Ising model on the Cairo pentagonal lattice, with J₁, J₂, J₃, J₄, J₅ and J₆

The infinite Cairo pentagonal lattice has sites (0,0), (4,4) of type A and (1,−3), (−3,−1), (3,1), (−1,3) of type B, repeated with periods (8,0) and (0,8), with metric R² = x² + y². Each site has a spin σ = ±1, and H = Σ J σᵢσⱼ, counting each pair once, with couplings labelled by symmetry class.

class | R² | example | pairs per site
1 | 8 | (5,−1) to (3,1), B–B | 1/3
2 | 10 | (0,0) to (3,1), A–B | 4/3
3 | 20 | (3,1) to (−1,3), B–B | 4/3
4 | 26 | (0,0) to (1,5), A–B | 4/3
5 | 32 | (0,0) to (4,4), A–A | 2/3
6 | 40 | (−3,−1) to (3,1), B–B | 2/3

Bound the ground-state energy per site, E₀, for (J₁, J₂, J₃, J₄, J₅, J₆) = (−6, 3, 4, 6, 1, 2) and (4, −3, 1, −2, 1, 1).

With spatial averages C = ⟨σᵢσⱼ⟩, the energy per site is E = (1/3)J₁C₁ + (4/3)J₂C₂ + (4/3)J₃C₃ + (4/3)J₄C₄ + (2/3)J₅C₅ + (2/3)J₆C₆. An inequality that holds in every state of a small cluster can be averaged over all the cluster's symmetry images. That makes it a linear constraint on these moments in any configuration, periodic or not. Below, a, b, c, … are the values on a cluster's sites, in order, and brackets give the classes of their pairs. Each step adds a constraint that the last optimum violates, and minimizes E again. The steps were picked from a wider search, with the final certificate known.

For (−6, 3, 4, 6, 1, 2), E = −2C₁ + 4C₂ + (16/3)C₃ + 8C₄ + (2/3)C₅ + (4/3)C₆. Term by term, E ≥ −64/3 at the moments (C₁, C₂, C₃, C₄, C₅, C₆) = (1, −1, −1, −1, −1, −1).
On the triangle a (0,0), b (3,1), c (1,5) [ab in class 2; bc in 3; ac in 4], ⟨(a+b+c)²⟩ = 3 + 2C₂ + 2C₃ + 2C₄ ≥ 1, as the sum is odd, so L₁ = 1 + C₂ + C₃ + C₄ ≥ 0. It was −2 at the last optimum; now linear programming gives E ≥ −40/3 at (1, 1, −1, −1, −1, −1).
On the triangle a (5,−1), b (0,0), c (3,1) [ac in 1; bc in 2; ab in 4], (a+b−c)² ≥ 1 gives L₂ = 1 − C₁ − C₂ + C₄ ≥ 0. It was −2; now E ≥ −32/3 at (1, −1, 1, −1, −1, −1).
On (5,−1), (0,0), (4,4) [ab, ac in 4; bc in 5], (a+b+c)² ≥ 1 gives L₃ = 1 + 2C₄ + C₅ ≥ 0. It was −2; now E ≥ −28/3 at (1, −1, 1, −1, 1, −1).
On (−3,−1), (0,0), (3,1) [ab, bc in 2; ac in 6], (a+b+c)² ≥ 1 gives L₄ = 1 + 2C₂ + C₆ ≥ 0. It was −2, but (1, 0, −1, 0, −1, −1) still reaches −28/3.
On (1,−3), (3,1), (−1,3) [ab, bc in 3; ac in 6], (a+b+c)² ≥ 1 gives L₅ = 1 + 2C₃ + C₆ ≥ 0. It was −2; now E ≥ −26/3 at (0, 0, 0, −1, 1, −1).
On (4,−4), (0,0), (3,1) [bc in 2; ac in 4; ab in 5], (a−b+c)² ≥ 1 gives L₆ = 1 − C₂ + C₄ − C₅ ≥ 0. It was −1; now E ≥ −60/7 at (3/7, −1/7, −1/7, −5/7, 3/7, −5/7).
On the centred square a (1,−3), b (−3,−1), c (0,0), d (3,1), e (−1,3) [ac, bc, cd, ce in 2; ab, ad, be, de in 3; ae, bd in 6], ⟨(a+b+c+d+e)²⟩ = 5 + 8C₂ + 8C₃ + 4C₆ ≥ 1, so L₇ = 1 + 2C₂ + 2C₃ + C₆ ≥ 0. It was −2/7; now E ≥ −25/3 at (1/2, −1/4, 0, −3/4, 1/2, −1/2).
The certificate is E + 25/3 = (11/3)L₁ + 2L₂ + L₃ + (1/2)L₄ + (1/3)L₆ + (5/6)L₇, in which no term is negative. From above, a search of periodic cells suggests σ = −1 only where x − y ≡ 0, 2, 10, 12, 14, 22, 24 mod 32 (24-site cell). Per cell 2 of 8, 20 of 32, 16 of 32, 28 of 32, 4 of 16 and 12 of 16 pairs are antiparallel, which matches the optimum, so E₀ = −25/3.
Relative to the ordering energy (a uniformly random configuration’s energy minus this one’s), 25/3, the gap went 156%, 60%, 28%, 12%, 12%, 4.0%, 2.9%, 0, and dropping one constraint reopens it to 44% (L₁), 12% (L₂), 20% (L₃), 12% (L₄), 4.0% (L₆) or 2.9% (L₇). For general couplings the multipliers are (6J₂ + 2J₄ − J₁ − 2J₅ − 6J₆)/6 on L₁, −J₁/3 on L₂, (J₁ − 2J₂ + 2J₄ + 2J₅ + 2J₆)/6 on L₃, (6J₂ + 2J₄ + 2J₆ − J₁ − 8J₃ − 2J₅)/12 on L₄, (J₁ − 2J₂ + 2J₄ − 2J₅ + 2J₆)/6 on L₆ and (J₁ − 6J₂ + 8J₃ − 2J₄ + 2J₅ + 6J₆)/12 on L₇. Varying J₂ alone, the proof holds for 2 ≤ J₂ ≤ 4. Below 2 the structure is beaten by σ = +1 only where x − y ≡ 0, 2, 10 mod 12 (18-site cell), with moments (1/3, 0, −1/3, −2/3, 1/3, −1/3). Above 4 it is beaten by σ = −1 only where y ≡ 0, 3, 5, 7, 9, 12 mod 16 (12-site cell), with moments (1, −1/2, 0, −1/2, 0, 0).

For (4, −3, 1, −2, 1, 1), E = (4/3)C₁ − 4C₂ + (4/3)C₃ − (8/3)C₄ + (2/3)C₅ + (2/3)C₆. With L₁ to L₇, E ≥ −28/3 at (−1, 1, −1, 1, −1, 1).
On the sites of L₂, (a−b+c)² ≥ 1 gives L₈ = 1 + C₁ − C₂ − C₄ ≥ 0. It was −2; now E ≥ −20/3 at (1, 1, −1, 1, −1, 1).
On the sites of L₁, (b+c−a)² ≥ 1 gives L₉ = 1 − C₂ + C₃ − C₄ ≥ 0. It was −2; now E ≥ −16/3 at (0, 1, 0, 0, −1, −1).
On the sites of L₄, (a−b+c)² ≥ 1 gives L₁₀ = 1 − 2C₂ + C₆ ≥ 0. It was −2; now E ≥ −4 at (−1/2, 1/2, −1/2, 0, −1, 0).
On (0,0), (3,1), (4,4) [ab, bc in 2; ac in 5], (a−b+c)² ≥ 1 gives L₁₁ = 1 − 2C₂ + C₅ ≥ 0. It was −1, but (0, 0, 0, 1, −1, −1) still reaches −4.
On the sites of L₃, (b+c−a)² ≥ 1 gives L₁₂ = 1 − 2C₄ + C₅ ≥ 0. It was −2; now E ≥ −32/9 at (−1/3, 1/3, −1/3, 1/3, −1/3, −1/3).
On a (0,0), b (3,1), c (−1,3), d (4,4), e (1,5) [ce in 1; ab, ac, bd, de in 2; bc, be in 3; ae, cd in 4; ad in 5], ⟨(b+c+e−a−d)²⟩ = 5 + 2C₁ − 8C₂ + 4C₃ − 4C₄ + 2C₅ ≥ 1, so L₁₃ = 2 + C₁ − 4C₂ + 2C₃ − 2C₄ + C₅ ≥ 0. It was −4/3; now E ≥ −64/21 at (−1/7, 1/7, −1/7, 5/7, 3/7, −5/7).
On the sites of L₇, ⟨(a+b−c+d+e)²⟩ = 5 − 8C₂ + 8C₃ + 4C₆ ≥ 1, so L₁₄ = 1 − 2C₂ + 2C₃ + C₆ ≥ 0. It was −2/7; now E ≥ −3 at (0, 1/4, 0, 3/4, 1/2, −1/2).
The certificate is E + 3 = L₈ + (1/3)L₉ + (1/2)L₁₀ + (1/3)L₁₂ + (1/3)L₁₃ + (1/6)L₁₄. Take σ = −1 only where y ≡ 0, 1, 4, 5, 9, 19, 23, 24, 27, 28, 29, 31 mod 32 (24-site cell). Per cell 4 of 8, 12 of 32, 16 of 32, 4 of 32, 4 of 16 and 12 of 16 pairs are antiparallel, which matches the optimum, so E₀ = −3.
Relative to the ordering energy, 3, the gap went 211%, 122%, 78%, 33%, 33%, 19%, 1.6%, 0, and dropping one constraint reopens it to 33% (L₈), 3.7% (L₉), 33% (L₁₀), 11% (L₁₂), 11% (L₁₃) or 1.6% (L₁₄). The simpler choice of σ = +1 everywhere has moments (1, 1, 1, 1, 1, 1), so the certificate's nonzero term is L₁₄ = 2, and it lies (1/6)·2 = 1/3 above the lower bound.

The searches whose results were kept took 0.02 s, with candidate clusters and inequalities already listed.